Ground-state bootstrap of three coupled Kerr oscillators

Bosonic modes a, b and c have, with no cut-off on the number of quanta,
  H = a†²a² − 3a†a + b†²b² − 3b†b + c†²c² − 3c†c − (a†b† + ab) − (b†c† + bc).
Bound its lowest eigenvalue E₀ on both sides.

Bounds, including derived ones, are rounded outwards (lower ones down, upper ones up). Widths and growth factors come from the printed numbers.

H conserves a†a − b†b + c†c. Means are taken in a ground state, averaged over all phase rotations that fix H, (a, c) → (c, a) and complex conjugation, so they are real. The equations of motion are
  [a, H] = 2a†a² − 3a − b†
  [b, H] = 2b†b² − a† − 3b − c†
  [c, H] = 2c†c² − b† − 3c
Stationarity, ⟨[O, H]⟩ = 0, gives
  O = ab: 2⟨a†a²b⟩ + 2⟨b†ab²⟩ − ⟨a†a⟩ − 6⟨ab⟩ − ⟨c†a⟩ − ⟨b†b⟩ − 1 = 0
  O = bc: 2⟨b†b²c⟩ + 2⟨c†bc²⟩ − ⟨c†a⟩ − ⟨b†b⟩ − 6⟨bc⟩ − ⟨c†c⟩ − 1 = 0
No operator lowers the ground energy, so ⟨O†[H, O]⟩ ≥ 0:
  O = a: −2⟨a†²a²⟩ + 3⟨a†a⟩ + ⟨ab⟩ ≥ 0
  O = a†: 2⟨a†²a²⟩ + ⟨a†a⟩ − ⟨ab⟩ − 3 ≥ 0
  O = b: −2⟨b†²b²⟩ + ⟨ab⟩ + 3⟨b†b⟩ + ⟨bc⟩ ≥ 0
  O = b†: 2⟨b†²b²⟩ − ⟨ab⟩ + ⟨b†b⟩ − ⟨bc⟩ − 3 ≥ 0
  O = a†a: ⟨ab⟩ ≥ 0
  O = a†b: 2⟨a†²b†a²b⟩ − 2⟨a†b†²ab²⟩ + ⟨a†a²b⟩ + 4⟨a†b†ab⟩ + ⟨a†abc⟩ − ⟨b†ab²⟩ − 2⟨b†²b²⟩ + 2⟨ab⟩ + ⟨bc⟩ ≥ 0

By themselves, squares O†O with O above degree 2 add nothing, since their leading terms can't cancel. They count in the rows that impose both ⟨O†O⟩ ≥ 0 and ⟨O†[H, O]⟩ ≥ 0. The table has the least and greatest ⟨H⟩ that the constraints allow, for all O up to a degree, from exactly checked semidefinite duals. The width between them is relative to 4.64, the best upper bound's gain over the best coherent state, whose energy is about −14.208.

constraints | free moments | lower | upper | width | seconds
squares only | 17 | −19.04 | none | — | 0.1
both, degree 2 | 32 | −19.02 | −6.94 | 2.6 | 0.3
both, degree 3 | 76 | −18.892 | −16.30 | 0.56 | 1
both, degree 4 | 147 | −18.8504 | −18.57 | 0.060 | 9
both, degree 5 | 257 | −18.84754 | −18.750 | 0.021 | 120

A trial state with 18 oscillator states a mode gives E₀ ≤ −18.84741. With constraints left out at degree 4, each bound's distance from the opposite end of the best interval, [−18.84754, −18.84741], grows by the factor in brackets:

restriction | lower | upper
O above degree 2 only annihilates | −18.99 (×48) | −7.32 (×42)
O above degree 2 has at most one creation operator | −18.893 (×15) | −13.45 (×19)
no O above degree 2 mixes modes | −18.912 (×22) | −11.67 (×26)
⟨O†[H, O]⟩ ≥ 0 only to degree 3, stationarity kept | −18.8504 (×1.0) | −18.36 (×1.8)
⟨O†O⟩ only to degree 3 | −18.864 (×5.5) | −18.17 (×2.4)

With ⟨H⟩ at most the trial state's energy, the constraints bound other means, beside uncertified values.

mean of | certified at degree 4 | an optimum with squares only
a†a | [2.391, 2.451] | 2.42
b†b | [2.734, 2.788] | 2.78
a†²a² | [3.92, 4.16] | 3.95
a†b† + ab | [4.930, 4.946] | 4.90
a†b†ab | [7.115, 7.153] | 7.13

The best coherent state, rounded to a = 1.3 − 0.7i, b = 1.4 + 0.7i and c = 1.3 − 0.7i, gives E₀ ≤ −14.162. On the Fock states |1, 2, 3⟩, |2, 2, 2⟩, |2, 3, 3⟩, |3, 3, 2⟩, |3, 4, 3⟩,
  H = [−10, 0, −√6, 0, 0; 0, −12, −3, −3, 0; −√6, −3, −10, 0, −2√3; 0, −3, 0, −10, −2√3; 0, 0, −2√3, −2√3, −6],
and the vector (0.31, 1, 0.83, 0.72, 0.5) gives E₀ ≤ −16.6. The ratio ⟨a†²a²⟩/⟨a†a⟩² is in [0.652, 0.728], so the number distribution is narrower than Poisson's. The covariance of a†a and b†b is positive, in [0.28, 0.62].